Ground state of 11 particles with the Yukawa repulsion exp(−2r)/r in a 3D harmonic trap

11 identical classical particles move in 3 dimensions, each with the energy U = ρ²/2 at distance ρ from the centre. Each of the 55 pairs adds v = exp(−2r)/r, with r the straight-line distance. Enclose the lowest energy E₀ over all configurations.

Bounds are rounded outwards (lower ones down, upper ones up). Gaps come from the printed bounds, and shares of the gap are rounded so that they add up.

The tangent in r² at r = 1.38 gives v ≥ 0.13208 − 0.045276r² (rounded outwards). As Σ_pairs r² ≤ 11 Σρ², each particle is left with U − 0.498036ρ² ≥ 0, and E₀ ≥ 7.26.

The best of 600 numerical descents (point group D4d), with its particles grouped by ρ, and with distances and energies from the unrounded positions:
particles | ρ | nearest r | ΣU | Σv within
1 | 0 | 1.048 | 0 | 0
10 | 1.05 to 1.06 | 1.05 to 1.06 | 5.524 | 2.102
Pairs between rows add 1.163. The total, verified and rounded up, gives E₀ ≤ 8.789.

Let K(x, x′) = Σ_m K_m(ρ, ρ′) P_m(cos γ), with Legendre polynomials of the angle γ at the centre. If each K_m is a positive semidefinite form in a few functions of ρ, then Σ_ij K, with i = j included, is a sum of squares. Subtracting it and sharing the one-body terms among the pairs gives E₀ ≥ 55 min [v − 2K(x, x′) + W(x) + W(x′)] with W = [U − K(x, x)]/10. With functions adapted to the trial configuration above, a semidefinite program picks K at sampled positions, and the minimum is then bounded rigorously on small cells, and far out by the growth of U. Its dual, the relaxed optimum, is a pair distribution that no configuration need have. The table gives its (uncertified) particle count and mean ρ in zones cut midway between the rows above, omitting zones with under 0.01 and merging neighbours whose means nearly coincide. Gaps are relative to 11a|v′(a)| = 3.98, with a = 1.05 the median nearest distance.
functions for m = 0, 1, … | relaxed optimum | lower bound | gap | seconds
3 1 1 | 0.64 at 0.11, 10.36 at 0.95 | 7.77 | 26% | 3.8
3 2 1 1 | 11 at 0.95 | 8.427 | 9.1% | 4.0
4 2 2 1 1 1 | 0.12 at 0.06, 10.88 at 1 | 8.677 | 2.8% | 4.9
5 3 3 2 2 1 1 | 0.01 at 0.07, 10.99 at 1 | 8.741 | 1.2% | 6.7
5 4 3 3 2 2 2 1 1 0 1 | 0.11 at 0.01, 10.89 at 1 | 8.746 | 1.1% | 5.9

A harmonic costs nothing on a thin shell where its own sum vanishes. On the trial's largest row, the unrounded angles give Σ_ij P_m(cos γ) = 0, 0.03, 0, 0.49, 25.67, 20.56, 1.9, 5.06, 3.78, 19.06 for m = 1 to 10. Of the best kernel's gap of 0.043 (with shares from unrounded values), 23% is the trial's Σ_ij K, led by m = 8 (8%), m = 4 (7%) and m = 7 (5%). Passing from sampled positions to whole cells loses 2%, and the rest is pairs above the minimum.

The number n of particles with ρ < 0.5 is 1 in the trial and 0.11 in the best kernel's relaxed optimum. Once n is fixed, pairs with two, one or no particles there can have separate minima. For n = 1 a new kernel gives 10 × 0.165672 + 45 × 0.157917 ≥ 8.762. One more kernel is made for n = 0 and one for n = 2 to 11 together (16 s in all), and each n takes the best bound from any kernel, the earlier ones included:
n | E, at least
0 | 8.747
1 | 8.762
2 | 8.927
3 | 9.103
4 to 11 | 9.276
Bounds above 8.789 rule out all but n = 0 and 1 for a ground state. In all, 8.747 ≤ E₀ ≤ 8.789, a gap of 1.1% against the tangent's 38%.